The total spin of the ground state of a Heisenberg magnet on an open chain of four sites

Site i has spin sᵢ and spin vector Sᵢ (ħ = 1). How large can the total spin of a ground state be, and how much does a larger spin cost?
  (a) H = S₁·S₂ + S₂·S₃ + S₃·S₄, with all spins 5/2
  (b) H = 3S₁·S₂ + S₂·S₃ + 3S₃·S₄, with all spins 1
  (c) H = S₁·S₂ + S₂·S₃ + S₃·S₄, with all spins 3/2

(a) First take the state with
  S₁ + S₃ (spin 5) and S₂ + S₄ (spin 5) coupled to spin 0, with scalar product −30
In a group of sites at its largest spin p, Sᵢ acts as sᵢ/p times the group's spin, and an inner bond gives sᵢsⱼ. This gives ⟨H⟩ = −15/2 − 15/2 − 15/2 = −45/2 = −22.5.

If the spins of two groups of sites add up to p ≥ q, the scalar product of their spin vectors is at least −q(p + 1). Two groups of sites whose spins add up to p and q have, at total spin S, a scalar product of at least [S(S+1) − p(p+1) − q(q+1)]/2. When a block's field μ equals one of its allowed values of S, S(S+1)/2 − μS is least there. A multiplet of spin 3 or more has a member with Σᵢ Sᵢᶻ ≥ 3. On it, write H as the sum of the left sides in
  (1/2)[S₁·S₂ − 2(S₁ + S₂)ᶻ] ≥ (1/2)[(6 − 2·(35/4))/2 − 4] = −39/8
  (1/2)[S₃·S₄ − 2(S₃ + S₄)ᶻ] ≥ −39/8
  (1/2)S₂·(S₁ + S₃) ≥ −(1/2)·(5/2)·6 = −15/2
  (1/2)S₃·(S₂ + S₄) ≥ −15/2
  Σᵢ Sᵢᶻ ≥ 3
The shared terms add up: 1/2 + 1/2 = 1 for S₁·S₂, S₃·S₄, S₂·S₃; −(1/2)·2 + 1 = 0 for S₁ᶻ, S₂ᶻ, S₃ᶻ, S₄ᶻ. So its energy is at least −87/4 = −21.75.

Every ground state therefore has spin at most 2, and reaching spin 3 costs at least −87/4 + 45/2 = 3/4 = 0.75. Numerically (uncertified) the two energies are −22.762 and −19.573, so that is 24% of the true cost.

(b) First take the state with
  the singlets S₁·S₂ = S₃·S₄ = −2
A bond between separate factors of the state gives ⟨Sᵢᶻ⟩⟨Sⱼᶻ⟩. This gives ⟨H⟩ = 3·(−2) + 3·(−2) = −12.

A multiplet of spin 1 or more has a member with Σᵢ Sᵢᶻ ≥ 1. On it, write H as the sum of the left sides in
  (5/2)[S₁·S₂ − (S₁ + S₂)ᶻ] ≥ (5/2)[(2 − 2·2)/2 − 1] = −5
  (5/2)[S₃·S₄ − (S₃ + S₄)ᶻ] ≥ −5
  (1/2)S₂·(S₁ + S₃) ≥ −(1/2)·1·3 = −3/2
  (1/2)S₃·(S₂ + S₄) ≥ −3/2
  (5/2)Σᵢ Sᵢᶻ ≥ 5/2
Here 5/2 + 1/2 = 3 for S₁·S₂, S₃·S₄; −5/2 + 5/2 = 0 for S₁ᶻ, S₂ᶻ, S₃ᶻ, S₄ᶻ; 1/2 + 1/2 = 1 for S₂·S₃. So its energy is at least −21/2 = −10.5.

Every ground state therefore has spin 0, and reaching spin 1 costs at least −21/2 + 12 = 3/2 = 1.5. Numerically the two energies are −12.234 and −9.897, so that is 64% of the true cost.

(c) First take the state with
  S₁ + S₃ (spin 3) and S₂ + S₄ (spin 3) coupled to spin 0, with scalar product −12
This gives ⟨H⟩ = −3 − 3 − 3 = −9.

A multiplet of spin 2 or more has a member with Σᵢ Sᵢᶻ ≥ 2. On it, write H as the sum of the left sides in
  (1/2)[S₁·S₂ − (S₁ + S₂)ᶻ] ≥ (1/2)[(2 − 2·(15/4))/2 − 1] = −15/8
  (1/2)[S₃·S₄ − (S₃ + S₄)ᶻ] ≥ −15/8
  (1/2)S₂·(S₁ + S₃) ≥ −(1/2)·(3/2)·4 = −3
  (1/2)S₃·(S₂ + S₄) ≥ −3
  (1/2)Σᵢ Sᵢᶻ ≥ 1
Here 1/2 + 1/2 = 1 for S₁·S₂, S₃·S₄, S₂·S₃; −1/2 + 1/2 = 0 for S₁ᶻ, S₂ᶻ, S₃ᶻ, S₄ᶻ. So its energy is at least −35/4 = −8.75.

Every ground state therefore has spin at most 1, and reaching spin 2 costs at least −35/4 + 9 = 1/4 = 0.25. Numerically the two energies are −9.181 and −7.555, so that is 15% of the true cost.